Does a stack of four dielectric layers reflect at every angle up to 60°?

An infinite stack of period 1 has thicknesses d = 0.5, 0.1, 0.2 and 0.2 and permittivities ε = 12.5, 20, 2 and 5. Let ν be the period over the vacuum wavelength, and λ = (2πν)². Light that has angle θ in vacuum obeys −(p u′)′ = λ w u, with p = 1 and w = ε − sin²θ for TE waves, or p = 1/ε and w = 1 − sin²θ/ε for TM waves. The first gap runs from ν₁ to ν₂. Is any frequency in it for both polarizations and all θ ≤ 60°?

Bounds are rounded outwards (lower ones down, upper ones up). Percentages come from the printed numbers.

As θ grows w falls, so by min–max every edge rises, and only ν₂ at 0° and ν₁ at 60° matter. At 0° the two polarizations have the same bands, so start there with TE. The edges are the two lowest antiperiodic eigenvalues λⱼ = 1/xⱼ, and by Hadamard's theorem the period's transfer matrix has (2 + tr T)/4 = Π(1 − λxⱼ). A layer with r = d/p, m = wd and φ² = λrm multiplies (u, pu′) by [[cos φ, r sin φ/φ], [−λm sin φ/φ, cos φ]]. The running product T is a power series with exact rational coefficients, shown here cut short and rounded:

through layer | r | m | T₁₁ | T₁₂ | T₂₁ | T₂₂
1 | 0.5 | 6.25 | 1 − 1.5625λ + 0.40690λ² | 0.5 − 0.26042λ | −6.25λ + 3.2552λ² | 1 − 1.5625λ + 0.40690λ²
2 | 0.1 | 2 | 1 − 2.2875λ + 0.91117λ² | 0.6 − 0.47λ | −8.25λ + 7.0719λ² | 1 − 2.6625λ + 1.1190λ²
3 | 0.2 | 0.4 | 1 − 3.9775λ + 2.4393λ² | 0.8 − 1.0292λ | −8.65λ + 8.3222λ² | 1 − 2.9425λ + 1.4170λ²
4 | 0.2 | 1 | 1 − 5.8075λ + 4.5608λ² | 1 − 1.7043λ | −9.65λ + 13.198λ² | 1 − 3.8425λ + 2.7687λ²

The full, unrounded product has
(2 + tr T)/4 ≈ 1 − 2.4125 λ + 1.832385 λ² − 0.5426449 λ³ + 0.08517737 λ⁴ − 0.008275172 λ⁵ + …

The xⱼ are the Green's operator's eigenvalues, all positive, and Newton's identities give its traces sₙ = Σ xⱼⁿ:
s₁ = Σr Σm/4 = 1×9.65/4 = 2.4125
s₂ ≈ 2.4125 s₁ − 1.832385 × 2 ≈ 2.155386
s₃ ≈ 2.4125 s₂ − 1.832385 s₁ + 0.5426449 × 3 ≈ 2.407175
s₄ ≈ 2.4125 s₃ − 1.832385 s₂ + 0.5426449 s₁ − 0.08517737 × 4 ≈ 2.826234
s₅ ≈ 2.4125 s₄ − 1.832385 s₃ + 0.5426449 s₂ − 0.08517737 s₁ + 0.008275172 × 5 ≈ 3.412913

Since x₁ ≤ s₁, ν₁ ≥ 0.102 (Lyapunov, Krein). The ratio sₙ/sₙ₋₁ bounds x₁ from below, being a weighted mean of the xⱼ. Likewise the roots of (s₃ − xs₂)(s₅ − xs₄) = (s₄ − xs₃)² are Ritz values, and bound x₁ and x₂ from below. From these s₂ to s₅, x² − 1.86080x + 0.766928 ≈ 0, so x₁ ≥ 1.2445 and x₂ ≥ 0.616. Each leaves less of s₅ for the other: x₁⁵ + x₂⁵ ≤ s₅, with x₂ ≤ x₁, gives x₁ ≤ 1.2716 and x₂ ≤ 0.844. The exact traces confirm all four. Without rounding, in terms of ν = 1/(2π√x), and ending at other traces, against a true gap of about 0.0440855 (uncertified, from the roots of 2 + tr T):

last trace | ν₁ | ν₂ | share of the gap proved
1 | ≥ 0.102 | ≥ 0.144 | none
2 | [0.131, 0.169] | ≥ 0.156 | none
3 | [0.137, 0.151] | ≥ 0.158 | 15.9%
4 | [0.1397, 0.1461] | [0.162, 0.343] | 36.1%
5 | [0.1411, 0.1427] | [0.173, 0.203] | 68.7%
6 | [0.14162, 0.14178] | [0.1827, 0.1880] | 92.8%
7 | [0.141674, 0.141689] | [0.18529, 0.18607] | 98.9%
8 | [0.1416793, 0.1416805] | [0.18569, 0.18581] | 99.8%
9 | [0.1416797, 0.1416799] | [0.185754, 0.185772] | 99.97%

For TM at 60°:

through layer | r | m | T₁₁ | T₁₂ | T₂₁ | T₂₂
1 | 6.25 | 0.47 | 1 − 1.4688λ + 0.35954λ² | 6.25 − 3.0599λ | −0.47λ + 0.23010λ² | 1 − 1.4688λ + 0.35954λ²
2 | 2 | 0.09625 | 1 − 2.505λ + 0.99282λ² | 8.25 − 6.6631λ | −0.56625λ + 0.41980λ² | 1 − 2.1666λ + 0.81626λ²
3 | 0.4 | 0.125 | 1 − 2.7565λ + 1.2254λ² | 8.65 − 7.7393λ | −0.69125λ + 0.74812λ² | 1 − 3.2228λ + 1.7120λ²
4 | 1 | 0.17 | 1 − 3.5328λ + 2.2286λ² | 9.65 − 11.726λ | −0.86125λ + 1.2803λ² | 1 − 4.7783λ + 3.3445λ²

The full, unrounded product has
(2 + tr T)/4 ≈ 1 − 2.077765625 λ + 1.3932684 λ² − 0.36718631 λ³ + 0.051456521 λ⁴ − 0.0044709670 λ⁵ + …

s₁ = Σr Σm/4 = 9.65×0.86125/4 = 2.077765625
s₂ ≈ 2.077765625 s₁ − 1.3932684 × 2 ≈ 1.5305732
s₃ ≈ 2.077765625 s₂ − 1.3932684 s₁ + 0.36718631 × 3 ≈ 1.3868461
s₄ ≈ 2.077765625 s₃ − 1.3932684 s₂ + 0.36718631 s₁ − 0.051456521 × 4 ≈ 1.3061429
s₅ ≈ 2.077765625 s₄ − 1.3932684 s₃ + 0.36718631 s₂ − 0.051456521 s₁ + 0.0044709670 × 5 ≈ 1.2590557

From these s₂ to s₅, x² − 1.525723x + 0.5290825 ≈ 0, so x₁ ≥ 0.99280 and x₂ ≥ 0.532. Then x₁ ≤ 1.03997 and x₂ ≤ 0.784. The exact traces confirm all four. Without rounding, in terms of ν = 1/(2π√x), and ending at other traces, against a true gap of about 0.034715:

last trace | ν₁ | ν₂ | share of the gap proved
1 | ≥ 0.110 | ≥ 0.156 | none
2 | [0.143, 0.186] | ≥ 0.170 | none
3 | [0.150, 0.168] | ≥ 0.171 | 8.64%
4 | [0.1539, 0.1634] | [0.173, 0.414] | 27.7%
5 | [0.1560, 0.1598] | [0.179, 0.219] | 55.3%
6 | [0.15732, 0.15784] | [0.1887, 0.1954] | 88.9%
7 | [0.157513, 0.157562] | [0.19169, 0.19266] | 98.3%
8 | [0.1575315, 0.1575361] | [0.19217, 0.19231] | 99.8%
9 | [0.1575332, 0.1575337] | [0.192237, 0.192257] | 99.97%

So ν₁ at 60° lies in [0.1575332, 0.1575337] for TM, and nine traces likewise put it in [0.14612, 0.14613] for TE, against [0.185754, 0.185772] for ν₂ at 0°. Hence 0.1575337 < ν < 0.185754 is in the gap throughout, which is 64% of the gap proved at 0°.